A moment hierarchy for spins 1/2 on a polyhedron of 4 triangles, 4 pentagons and 10 hexagons

All 30 sites have spin s = 1/2. H = Σ J Sᵢ·Sⱼ over 46 bonds:
J = 1 on the path 1–2–…–30, 1–19, 1–23, 2–12, 3–25, 4–16, 5–11, 6–8, 7–15, 8–10, 9–14, 13–18, 17–26, 20–27, 21–29, 22–29, 24–30, 28–30
It has 1.1×10⁹ states and 8 site symmetries. Enclose its ground-state energy E₀.

Bounds are rounded outwards (lower ones down, upper ones up). Gaps and percentages come from the printed bounds.

Luttinger–Tisza. As a matrix, J + diag(μ) ⪰ 0 for μ = 3 on {1,2,3,4,12,13,16,17,18,19,25,26}, 2.95 on {5,11,14,15,20,23,24,27}, 2.07 on {6,7,9,10,21,22,28,30} and 1.44 on {8,29}. Then H + ½Σ μSᵢ² is a sum of squares, and E₀ ≥ −½Σ μ s(s+1) = −½(12×3×0.75 + 8×2.95×0.75 + 8×2.07×0.75 + 2×1.44×0.75) ≥ −29.640. With s² instead, unentangled states have ⟨H⟩ ≥ −9.880.

Or split H into solvable pieces and their symmetry images, and add up the minima. S(A) sums the spins on the sites A:
  0.5 S₁·S(2,19,23) ≥ −0.5×(1/2)×(3/2 + 1) = −0.625 [8 images]
  0.5 S₂·S(1,3,12) ≥ −0.5×(1/2)×(3/2 + 1) = −0.625; likewise S₃·S(2,4,25), S₁₇·S(16,18,26) and S₁₈·S(13,17,19)
  0.5 S₅·S(4,6,11) ≥ −0.5×(1/2)×(3/2 + 1) = −0.625 [8 images]
  0.5 S(6,7,8)² ≥ 0.5×(1/2)×(3/2) = 0.375; likewise S(8,9,10)², S(21,22,29)² and S(28,29,30)²
  0.5 S₅·S₆ ≥ −0.5×(1/2)×(1/2 + 1) = −0.375; likewise S₇·S₁₅, S₉·S₁₄, S₁₀·S₁₁, S₂₀·S₂₁, S₂₂·S₂₃, S₂₄·S₃₀ and S₂₇·S₂₈
Pairs in several pieces get their full J: 2×0.5 = 1 on 1–2, 1–19, 1–23, 2–3, 5–6, 5–11 (and pairs equivalent by symmetry). Subtract the squares' s(s+1) terms, 6×0.75 = 4.5. So E₀ ≥ −8×0.625 − 4×0.625 − 8×0.625 + 4×0.375 − 8×0.375 − 4.5 = −18.5. Luttinger–Tisza's optimum would make 0.5 S₂·S(1,3,12) ≈ −1.12, below its minimum.

Singlets on 1–23, 2–12, 3–25, 4–5, 6–8, 7–15, 9–14, 10–11, 13–18, 16–17, 19–20, 21–22, 24–30, 26–27, 28–29 give E₀ ≤ −15×0.75 = −11.25.

Matrix-product states of spin 0 keeping 10, 30, 100 and 300 multiplets (14 s) certify E₀ ≤ −15.065, −15.134, −15.137 and −15.137. From below, minimize ⟨H⟩ over moments that obey ⟨O†O⟩ ≥ 0 for O in a growing span of operators, and two commutator conditions that any ground state meets. Quadratics are Sᵢ·Sⱼ, Sᵢ×Sⱼ and the symmetric traceless tensors SᵢᵃSⱼᵇ. Gaps are relative to the best trial energy, −15.137:
  the identity and the 30 spins, which is Luttinger–Tisza with the best μ (68 moments, <0.1 s): E₀ ≥ −29.587, gap 95.5%
  + quadratics on the 46 bonds (488 moments, 0.5 s): E₀ ≥ −16.613, gap 9.8%
  + ⟨[H, Sᵢ·Sⱼ×Sₖ]⟩ = 0 on connected sites, where it needs no new moments (488 moments, 0.4 s): E₀ ≥ −16.526, gap 9.2%
  + ⟨[O†, [H, O]]⟩ ≥ 0 on bonds (496 moments, 0.7 s): E₀ ≥ −16.261, gap 7.4%
So −0.5421 ≤ E₀/30 ≤ −0.5045. Entanglement gains at least −9.88 + 15.137 = 5.257, and the enclosure's width, 1.124, is 21% of that.

The quadratics gain 12.974 in reaching −16.613. That bound barely changes without Sᵢ·Sⱼ, falls to −18.008 (11% of the gain lost) without Sᵢ×Sⱼ and barely changes without the tensors.

Uncertified mean ⟨Sᵢ·Sⱼ⟩ in the last relaxation (trial state in brackets), for 58 of the 435 pairs:
  distance 1: −0.389 (−0.366) on 8 pairs like 1–2, −0.403 (−0.373) on 4 pairs like 1–19, −0.349 (−0.350) on 8 pairs like 1–23, −0.385 (−0.362) on 2 pairs like 2–3, −0.461 (−0.421) on 8 pairs like 5–6, −0.357 (−0.315) on 4 pairs like 5–11, −0.250 (−0.298) on 4 pairs like 6–7
  distance 2: 0.222 (0.179) on 8 pairs like 1–3
  distance 3: −0.212 (−0.149) on 4 pairs like 1–4
  distance 4: 0.181 (0.122) on 8 pairs like 1–5
The pieces' gap of 22% arises as the trial state's unrounded correlations give 0.5 S₁·S(2,19,23) ≈ −0.54 against −0.625, 0.5 S₂·S(1,3,12) ≈ −0.55 against −0.625, 0.5 S₅·S(4,6,11) ≈ −0.54 against −0.625, 0.5 S(6,7,8)² ≈ 0.49 against 0.375 and 0.5 S₅·S₆ ≈ −0.21 against −0.375.

With ⟨H⟩ at most the trial energy, quadratics and commutators certify that in any ground state ⟨Sᵢ·Sⱼ⟩, averaged over the 4 pairs like 6–7, is in [−0.626, 0.166], which leaves its sign open. Likewise S(S+1) ≤ 36.3, so the total spin is at most 5.